Moment hierarchy for a compass-type model on the frustrated bilayer honeycomb lattice, K = (−1, −1, −1)

Spins 1/2 with Pauli matrices σ = (X, Y, Z) sit on the infinite frustrated bilayer honeycomb lattice. Its 2D cell has four sites (A1 to A4), and A3(−1,0) is A3 shifted by (−1,0) cells. Each cell's 14 bonds form three symmetry classes:
class 1, K₁ = −1: x-bonds A1–A3, A1–A3(−1,0), A1–A3(0,−1), A2–A4, A2–A4(1,0), A2–A4(0,1) (in a layer, making separate nets)
class 2, K₂ = −1: y-bond A1–A4; z-bond A2–A3 (rungs, making dimers)
class 3, K₃ = −1: x-bonds A1–A2, A1–A2(−1,0), A1–A2(0,−1), A3–A4, A3–A4(1,0), A3–A4(0,1) (diagonals between the layers, making separate nets)
H = Σ K σᵞᵢσᵞⱼ counts each bond once. Here γ is the bond's own axis. Bound the ground-state energy per site, e.

Bounds and proved ranges are rounded outwards (lower ends down, upper ends up). Gaps and percentages come from the printed numbers.

Let k₁, k₂, k₃ be the means of ⟨σᵞσᵞ⟩ over each class. Then e = −1.5 k₁ − 0.5 k₂ − 1.5 k₃. A symmetry that permutes the bonds' axes permutes X, Y and Z with them, by a rotation that includes time reversal if the permutation is odd. Squares give a first bound. Products are symmetrized, so that anticommuting strings cancel, and a string outside H is bounded by ±1.
Call A1 site 0 and A3, A3(−1,0), A3(0,−1), A4, A2, A2(−1,0), A2(0,−1) sites 1 to 7, with T₁ = X₀X₁+X₀X₂+X₀X₃, T₂ = Y₀Y₄ and T₃ = X₀X₅+X₀X₆+X₀X₇. For V = −6.1 + T₁ + T₂ + T₃,
  0 ≤ V² = 37.21 − 12.2 T₁ − 12.2 T₂ − 12.2 T₃ + T₁² + 2T₁T₂ + 2T₁T₃ + T₂² + 2T₂T₃ + T₃².
On average T₁ = 3k₁, T₂ = k₂, T₃ = 3k₃, T₁² ≤ 9, T₁T₂ = 0, T₁T₃ ≤ 9, T₂² = 1, T₂T₃ = 0 and T₃² ≤ 9, so −36.6 k₁ − 12.2 k₂ − 36.6 k₃ ≥ −74.21.
Multiplying by 0.04098 gives e ≥ −3.04113 + R, with the remainder R = −0.00014 k₁ − 0.00005 k₂ − 0.00014 k₃ (rounded away from zero). Since k₁ ≤ 1, k₂ ≤ 1 and k₃ ≤ 1, R ≥ −0.00033. So e ≥ −3.0415.

Any state bounds e from above. These repeat a unit along the given cell vectors, perhaps with commuting or disjoint gates on top, so that interval arithmetic can evaluate them on the infinite lattice.
optimized unit | repeated by | e ≤
four unentangled spins | (1,0) (0,1) | −3 + 10⁻⁶
four spins with 14 commuting gates exp(−iθSᶻSᶻ), one a bond, in local axes | (1,0) (0,1) | −3.0208
one 16-site cluster | (2,0) (0,2) | −3.0208
one 12-site cluster joined by three 4-site gates | (1,1) (1,−2) | −3.0208

The matrix ⟨P†Q⟩ over any list of operators is positive semidefinite in every state. A ground state averaged over symmetries keeps its energy, so entries can be equated under translations and 24 point operations, and many vanish or coincide by spin symmetries and time reversal. Optimizing over the remaining entries, or moments, is a semidefinite program, whose dual certificate is verified in interval arithmetic. The list is centred on A1, with 1 included, and reach is the sum of an operator's sites' distances from the centre, in bonds. For example, with A1, A3, A4, A2 as sites 0 to 3, the matrix's real part includes
P \ Q | X₀ | X₁ | X₃ | iZ₀Y₂
X₀ | 1 | k₁ | k₃ | k₂
X₁ | k₁ | 1 | ⟨X₁X₃⟩ | 0
X₃ | k₃ | ⟨X₁X₃⟩ | 1 | 0
iZ₀Y₂ | k₂ | 0 | 0 | 1

rung | operators added (how many) | moments | e ≥ | relative gap to −3.0208 | uncertified k₁, k₂, k₃ | seconds
1 | X, Y, Z to reach 1 (24); H's own bond strings to reach 1 (7) | 7 | −3.0414 | 0.68% | 0.99, 0.16, 0.99 | <0.1
2 | X, Y, Z to reach 6 (384); H's own bond strings to reach 8 (175) | 303 | −3.0414 | 0.68% | 0.99, 0.16, 0.99 | 0.8
3 | other Pauli strings on bonds to reach 5 (752) | 419 | −3.0236 | 0.093% | 0.99, 0.09, 0.99 | 1
4 | products of spins two steps apart to reach 3 (324) | 711 | −3.0217 | 0.030% | 0.99, 0.09, 0.99 | 2
5 | three-spin products to reach 3 (1620) | 1333 | −3.0209 | 0.0033% | 0.99, 0.08, 0.99 | 5
6 | H's own bond strings to reach 10 (274); other Pauli strings on bonds to reach 9 (2072); products of spins two steps apart to reach 4 (972); three-spin products to reach 6 (6156) | 3754 | −3.0209 | 0.0033% | 0.99, 0.08, 0.99 | 40
Three-spin products live on connected triples.

Starting from rung 5's −3.0209, each group of operators is either dropped or extended by one shell, and the extensions' gains were used to choose rung 6:
operators | e ≥ if dropped | next reach (how many) | moments | e ≥ if extended
X, Y, Z | −3.0209 | 7 (510) | 1521 | −3.0209
H's own bond strings | −3.0209 | 9 (259) | 1556 | −3.0209
other Pauli strings on bonds | −3.0209 | 6 (824) | 1411 | −3.0209
products of spins two steps apart | −3.0209 | 4 (972) | 1638 | −3.0209
three-spin products | −3.0217 | 4 (2592) | 1663 | −3.0209

Rung 5 raises the −3.0415 worked out above to −3.0209, with a separate certificate that isn't printed. So −3.0209 ≤ e ≤ −3.0208. Diagonalizing 16 sites with periods (2,−2) (1,1) gives an uncertified −3.0209. Minimizing and maximizing a mean under rung 5 and e ≤ −3.0208 bounds it too.
symmetry-averaged mean | rung 6, uncertified | best trial state | proved range
k₁ | 0.993 | 0.993 | 0.992 to 0.994
k₂ | 0.084 | 0.083 | 0.078 to 0.089
k₃ | 0.993 | 0.993 | 0.992 to 0.994

At other values of K₃, rung 5 and a state with commuting gates, its repeating unit and angles chosen afresh for each row, give these bounds, beside the rung's uncertified means:
K₃ | e ≥ | e ≤ | relative gap | k₁ | k₂ | k₃
−1.75 | −4.1402 | −4.1401 | 0.0024% | 1.00 | 0.06 | 1.00
−1.5 | −3.7667 | −3.7666 | 0.0027% | 1.00 | 0.07 | 1.00
−1.25 | −3.3936 | −3.3935 | 0.0029% | 0.99 | 0.07 | 0.99
−0.75 | −2.6489 | −2.6488 | 0.0038% | 0.99 | 0.10 | 0.99
−0.5 | −2.2779 | −2.2777 | 0.0088% | 0.99 | 0.11 | 0.99
0 | −1.5421 | −1.5416 | 0.032% | 0.97 | 0.17 | 0.00